Three-spin clusters in a Heisenberg magnet on a tree of five sites

Site i has spin sᵢ and spin vector Sᵢ (ħ = 1). Enclose the lowest eigenvalue E₀ of
  (a) H = 2S₁·S₂ + 2S₂·S₃ + S₂·S₄ + S₄·S₅, with all spins 1/2
  (b) H = S₁·S₂ + S₂·S₃ + S₂·S₄ + 4S₄·S₅, with all spins 1/2
  (c) H = 3S₁·S₂ + 3S₂·S₃ + 2S₂·S₄ + 2S₄·S₅, with all spins 1/2

Bounds are rounded outwards (lower ones down, upper ones up). Percentages come from the rounded numbers as printed.

(a) Giving each term its own lowest eigenvalue, E₀ ≥ −9/2. On the doublets of three spins ½, the swaps 2Sᵢ·Sⱼ + ½ act as reflections in mirrors 60° apart. So a cluster with couplings u, v, w has the levels −(u + v + w)/4 ± R/2, with R² = u² + v² + w² − uv − uw − vw, and a quartet at (u + v + w)/4. Split H into these parts:
  2S₁·S₂ + 2S₂·S₃ has R² = 4 + 4 − 4 = 4, minimum −2
  S₂·S₄ + S₄·S₅ has R² = 1 + 1 − 1 = 1, minimum −1
So E₀ ≥ −3.

For an upper bound, take −4a + 4b + c, where a = (1,2)(4,5), b = (2,3)(4,5), c = (1,5)(2,4) are products of singlets (↑↓ − ↓↑)/√2, with the free spin up. Between two of them, Sᵢ·Sⱼ is −3/4 or 3/4 times the overlap if their bonds link i to j in an odd or even number of steps, and otherwise 0. So
  ⟨a|H|a⟩ = (3/4)(−2 − 1) = −9/4
  ⟨a|b⟩ = −1/2, ⟨a|H|b⟩ = (−3/8)(−2 − 2 − 1) = 15/8
  ⟨a|c⟩ = −1/2, ⟨a|H|c⟩ = (−3/8)(−2 − 1 − 1) = 3/2
  ⟨b|H|b⟩ = (3/4)(−2 − 1) = −9/4
  ⟨b|c⟩ = 1/4, ⟨b|H|c⟩ = (3/16)(−2 − 2 − 1 − 1) = −9/8
  ⟨c|H|c⟩ = (3/4)(−1) = −3/4
and ⟨H⟩ = [16·(−9/4) − 32·(15/8) − 8·(3/2) + 16·(−9/4) + 8·(−9/8) − 3/4]/[16 − 32·(−1/2) − 8·(−1/2) + 16 + 8·(1/4) + 1] = −123/44 ≤ −2.7954.

Hence −3 ≤ E₀ ≤ −2.7954, a gap of 7.3% of the trial energy's depth below the spectrum's mean (at 0). Numerically (uncertified) E₀ ≈ −2.8195, so the lower bound has 88% of the slack.

(b) Term by term, E₀ ≥ −21/4. Split H into these parts:
  S₁·S₂ + S₂·S₃ has R² = 1, minimum −1
  S₂·S₄ + 4S₄·S₅ has R² = 1 + 16 − 4 = 13, minimum −5/4 − √13/2
So E₀ ≥ −9/4 − √13/2 ≥ −4.0528.

For an upper bound, take the state with
  S₁ + S₃ (spin 1) and S₂ coupled to spin 1/2 up, with scalar product −1 and ⟨S₁ᶻ⟩ = ⟨S₃ᶻ⟩ = 1/3, ⟨S₂ᶻ⟩ = −1/6
  the singlet S₄·S₅ = −3/4
In a group of sites at its largest spin p, Sᵢ acts as sᵢ/p times the group's spin, and an inner bond gives sᵢsⱼ. The moments follow from a rule: if spins p and q are coupled to total spin S with Sᶻ = S, the first has the mean z component [S(S+1) + p(p+1) − q(q+1)]/(2S + 2). A bond between separate factors of the state gives ⟨Sᵢᶻ⟩⟨Sⱼᶻ⟩. This gives ⟨H⟩ = −1/2 − 1/2 + 4·(−3/4) = −4.

Hence −4.0528 ≤ E₀ ≤ −4, a gap of 1.3% of the trial energy's depth below the spectrum's mean (at 0). Numerically E₀ ≈ −4.0389, so the upper bound has 74% of the slack.

(c) Term by term, E₀ ≥ −15/2. Split H into these parts:
  3S₁·S₂ + 3S₂·S₃ has R² = 9 + 9 − 9 = 9, minimum −3
  2S₂·S₄ + 2S₄·S₅ has R² = 4 + 4 − 4 = 4, minimum −2
So E₀ ≥ −5.

For an upper bound, take −3a + 3b + c, where a = (1,2)(4,5), b = (2,3)(4,5), c = (1,5)(2,4). Between two of them, Sᵢ·Sⱼ is −3/4 or 3/4 times the overlap if their bonds link i to j in an odd or even number of steps, and otherwise 0. So
  ⟨a|H|a⟩ = (3/4)(−3 − 2) = −15/4
  ⟨a|b⟩ = −1/2, ⟨a|H|b⟩ = (−3/8)(−3 − 3 − 2) = 3
  ⟨a|c⟩ = −1/2, ⟨a|H|c⟩ = (−3/8)(−3 − 2 − 2) = 21/8
  ⟨b|H|b⟩ = (3/4)(−3 − 2) = −15/4
  ⟨b|c⟩ = 1/4, ⟨b|H|c⟩ = (3/16)(−3 − 3 − 2 − 2) = −15/8
  ⟨c|H|c⟩ = (3/4)(−2) = −3/2
and ⟨H⟩ = [9·(−15/4) − 18·3 − 6·(21/8) + 9·(−15/4) + 6·(−15/8) − 3/2]/[9 − 18·(−1/2) − 6·(−1/2) + 9 + 6·(1/4) + 1] = −60/13 ≤ −4.6153.

Hence −5 ≤ E₀ ≤ −4.6153, a gap of 8.3% of the trial energy's depth below the spectrum's mean (at 0). Numerically E₀ ≈ −4.6654, so the lower bound has 87% of the slack.